Exact dimer ground states of a spin-(½, ½, 2, 2) chain with two dimers per cell

Each cell n ∈ ℤ has spins aₙ, bₙ, cₙ and dₙ of lengths ½, ½, 2 and 2 (ħ = 1), in that order. With Tₙ = aₙ + bₙ and Uₙ = cₙ + dₙ,

H = D + λV, D = Σₙ [0.5 Tₙ² + 0.5 Uₙ²], V = Σₙ [cₙ·Tₙ₊₁ + dₙ·Tₙ₊₁ − bₙ·Uₙ].

Singlets on these dimers have energy 0. Bracket the range −λ₋ ≤ λ ≤ λ₊ in which no state is lower.

Bounds are rounded outwards (lower ones down, upper ones up), but values after ≈ are rounded to the nearest. Percentages come from the printed bounds.

If C is a spin, or a sum of spins, outside a dimer of total spin T, and has length at most ℓ, then −r T²/2 ≤ C·T ≤ ℓ T²/2, with r = 1 for ℓ = ½ and ℓ + 1 otherwise, the triplet being the worst case. H ≥ 0 as long as each dimer's term in D pays for its terms in λV.

For λ > 0, the terms of V, grouped by dimer, obey (cₙ₋₁ + dₙ₋₁)·Tₙ ≥ −5 Tₙ²/2 and −bₙ·Uₙ ≥ −(1/2) Uₙ²/2, so λ₊ ≥ 1/5. H is also the sum of the translates of

0.5 T₂² + 0.5 U₁² + λ[c₁·T₂ + d₁·T₂ − b₁·U₁],

which on b₁…b₂ first turns negative at |λ| = 0.8769 for total spin ½, 1.0293 for 3/2, 1.2910 for 5/2 and 1.5848 for 7/2 (and no sooner for any other), so λ₊ ≥ 0.876.

Any state with ⟨λV⟩ < 0 wins once |λ| > ⟨D⟩/|⟨V⟩|. Trial states that gained little or nothing are left out. As a product state that repeats every two cells, couple c₁ + a₂ (spin 5/2) with d₁ to total spin ½, pointing down, so that ⟨c₁·d₁⟩ = −28/5, ⟨d₁·a₂⟩ = −7/5, ⟨cᶻ₁⟩ = −14/15, ⟨aᶻ₂⟩ = −7/30 and ⟨dᶻ₁⟩ = 2/3; likewise c₂ + a₃ with d₂, pointing up; point b₂ up and b₁ down. Per cell this has ⟨D⟩ = 31/30 and ⟨V⟩ = −2/3, so λ₊ ≤ 31/20 ≈ 1.5500. The best state of a finite run, with singlets elsewhere, gives λ₊ ≤ 1 on c₁…b₂ (total spin 0) and 0.9173 on a₁…b₂ (0). Matrix-product states of bond dimension χ give λ₊ ≤ 1.9727/2.1625 ≤ 0.9123 (χ = 16). Sharing each term among its copies in a cluster, equally or optimally, gives these lower bounds on λ₊:

best cluster tried of each length | equal shares | optimized | short of 0.9123 by | time
b₁…b₂ | 0.876 | 0.876 | 4.0% | 0.03 s
b₁…c₂ | 0.876 | 0.876 | 4.0% | 0.06 s
b₁…d₂ | 0.716 | 0.887 | 2.8% | 0.5 s
b₁…a₃ | 0.716 | 0.887 | 2.8% | 3 s

So 0.887 ≤ λ₊ ≤ 0.9123. The lower bound comes from the row b₁…d₂, and the upper from the state with χ = 16, by separate certificates that are not printed.

For λ < 0, the terms of −V, grouped by dimer, obey −(cₙ₋₁ + dₙ₋₁)·Tₙ ≥ −4 Tₙ²/2 and bₙ·Uₙ ≥ −Uₙ²/2, so λ₋ ≥ 1/4. H is also the sum of the translates of

0.05 T₁² + 0.45 T₂² + 0.5 U₁² + λ[c₁·T₂ + d₁·T₂ − b₁·U₁],

which on a₁…b₂ first turns negative at |λ| = 1.1000 for total spin 0, 1.0652 for 1, 1.0588 for 2 and 1.1612 for 3 (and no sooner for any other), so λ₋ ≥ 1.058.

As a product state that repeats every two cells, couple c₁ with d₁ to a singlet, so that ⟨c₁·d₁⟩ = −6; couple c₂ + d₂ (spin 4) with b₂ to total spin 7/2, pointing up, so that, for example, ⟨b₂·c₂⟩ = −5/4, ⟨cᶻ₂⟩ = 35/18 and ⟨bᶻ₂⟩ = −7/18; point a₁, b₁, a₂ up. Per cell this has ⟨D⟩ = 52/9 and ⟨V⟩ = 115/36, so λ₋ ≤ 208/115 ≈ 1.8087. Finite runs give λ₋ ≤ 1.5616 on a₁…d₁ (total spin 1), 1.3204 on a₁…b₂ (3) and 1.2339 on a₁…d₂ (1). Matrix-product states give λ₋ ≤ 3.9702/3.2271 ≤ 1.2303 (χ = 4), 1.8799/1.6911 ≤ 1.1117 (χ = 8), 1.8600/1.6930 ≤ 1.0987 (χ = 16) and 1.8621/1.6975 ≤ 1.097 (χ = 32). The shares printed above for a₁…b₂ are rounded, so its optimized bound below is higher. Clusters give these lower bounds on λ₋:

best cluster tried of each length | equal shares | optimized | short of 1.097 by | time
b₁…b₂ | 0.9999 | 0.9999 | 8.9% | 0.02 s
a₁…b₂ | 0.950 | 1.060 | 3.4% | 0.03 s
b₁…d₂ | 0.929 | 1.066 | 2.8% | 0.6 s
c₁…b₃ | 0.780 | 1.070 | 2.5% | 4 s

So 1.07 ≤ λ₋ ≤ 1.097. The lower bound comes from the row c₁…b₃, and the upper from the state with χ = 32, by separate certificates that are not printed.